A strict-correlation bound on the ground state of three electrons hopping on 9 sites of a square lattice

A finite lattice model has three spin-polarized electrons, at most one per site. The sites are A (1,0), B (2,0), C (0,1), D (1,1), E (2,1), F (1,2), G (2,2), H (1,3), J (2,3):

    A B
  C D E
    F G
    H J

The Coulomb pair energy 36/r is rounded to w = 36, 25, 18, 16, 13, 12, 11 at squared distances r² = 1, 2, 4, 5, 8, 9, 10. An attraction −w to A (−50 on the site itself) gives the rounded site energies v = A −50, B −36, C −25, D −36, E −25, F −18, G −16, H −12, J −11. With n_i counting the particles on site i, the Hamiltonian is Ĥ = T + Σ v_i n_i + W, where W is the total repulsion and T hops with amplitude −t = −15 along the bonds AB, AD, BE, CD, DE, DF, EG, FG, FH, GJ, HJ. E₀ is its lowest eigenvalue.

Bounds are rounded outwards (lower ones down, upper ones up). Gaps come from the printed numbers.

The pair energies are
   B  C  D  E  F  G  H  J
A 36 25 36 25 18 16 12 11
B    16 25 36 16 18 11 12
C       36 18 25 16 16 13
D          36 36 25 18 16
E             25 36 16 18
F                36 36 25
G                   25 36
H                      36

Upper bounds. Without hopping, the best configuration (list of occupied sites) is ABH, with repulsion 36 + 12 + 11 = 59 and site energy −98, so E₀ ≤ −39. A trial vector from diagonalizing 84 states gives E₀ ≤ −99.35, with ⟨n⟩ = A 0.47, B 0.51, C 0.43, D 0.47, E 0.10, F 0.18, G 0.23, H 0.26, J 0.35. Gaps are relative to the 60.35 that hopping gains.

Lower bounds. For any potential u, Ĥ = (T + Σ (v_i + u_i) n_i) + (W − Σ u_i n_i). The first part describes free fermions, and is at least the sum of its lowest filled levels, which are rounded down here. The second is classical, and is at least its minimum over the 84 configurations.
1. Take u = 0. The filled levels sum to −72.85 − 50.70 − 42.04 = −165.59. The classical minimum is 41, at BCJ. So E₀ ≥ −124.59 (gap 42%).
2. Take u = −v, which leaves bare hopping. The filled levels sum to −40.41 − 24.99 − 13.23 = −78.63. The classical minimum is 59 − 98 = −39, at ABH. So E₀ ≥ −117.63 (gap 30%).
3. Take the mean field of the trial occupations, Σ_{j≠i} w_ij ⟨n_j⟩, rounded and shifted: u = (14, 5, 8, 23, 30, 25, 17, 5, 0). The filled levels sum to −57.16 − 36.97 − 30.39 = −124.52. The classical minimum is 68 − 69 = −1, at AEF. So E₀ ≥ −125.52 (gap 43%).
4. Maximize over u, which is Kohn–Sham theory with the strictly correlated functional, and round: u = (21, 13, 12, 24, 15, 16, 8, 1, 0). The filled levels sum to −54.53 − 39.25 − 27.49 = −121.27. The classical minimum is 57 − 41 = 16, at ACG (tied with ACJ, AEF, AEH, BCF, BCJ, BDH and BDJ). So E₀ ≥ −105.27 (gap 9.8%).

Before u is rounded, mixtures of the free ground states and of the classical minima share one density, A 0.45, B 0.55, C 0.33, D 0.49, E 0.17, F 0.21, G 0.28, H 0.22, J 0.29 (uncertified; rounding makes them total 2.99). The determinant of the filled levels is itself a trial state, with energy at most −97.5. The gap of 5.92 has two sources: the trial vector lies 1.28 above step 4's sum of levels and 4.64 above its classical minimum. Eight of the vector's likeliest configurations are
configuration | repulsion W | Σu | W − Σu above its minimum | probability
BDJ | 25 + 12 + 16 = 53 | 37 | 0 | 0.089
BDH | 25 + 11 + 18 = 54 | 38 | 0 | 0.072
ADJ | 36 + 11 + 16 = 63 | 45 | 2 | 0.070
ACJ | 25 + 11 + 13 = 49 | 33 | 0 | 0.060
BCJ | 16 + 12 + 13 = 41 | 25 | 0 | 0.054
ACG | 25 + 16 + 16 = 57 | 41 | 0 | 0.053
BDG | 25 + 18 + 25 = 68 | 45 | 7 | 0.052
ADH | 36 + 12 + 18 = 66 | 46 | 4 | 0.048

Changing the hopping, with u optimized anew and each gap relative to that hopping's gain:
t | E₀ ≥, with u = 0 | E₀ ≥, best u | E₀ ≤ | gap
1 | −81.4 | −40.171 | −40.096 | 6.8%
2 | −82.3 | −42.94 | −42.30 | 19%
8 | −96.6 | −70.37 | −65.89 | 17%
15 | −124.6 | −105.27 | −99.35 | 9.8%
20 | −148.5 | −130.39 | −124.09 | 7.4%
80 | −457.7 | −439.27 | −432.81 | 1.6%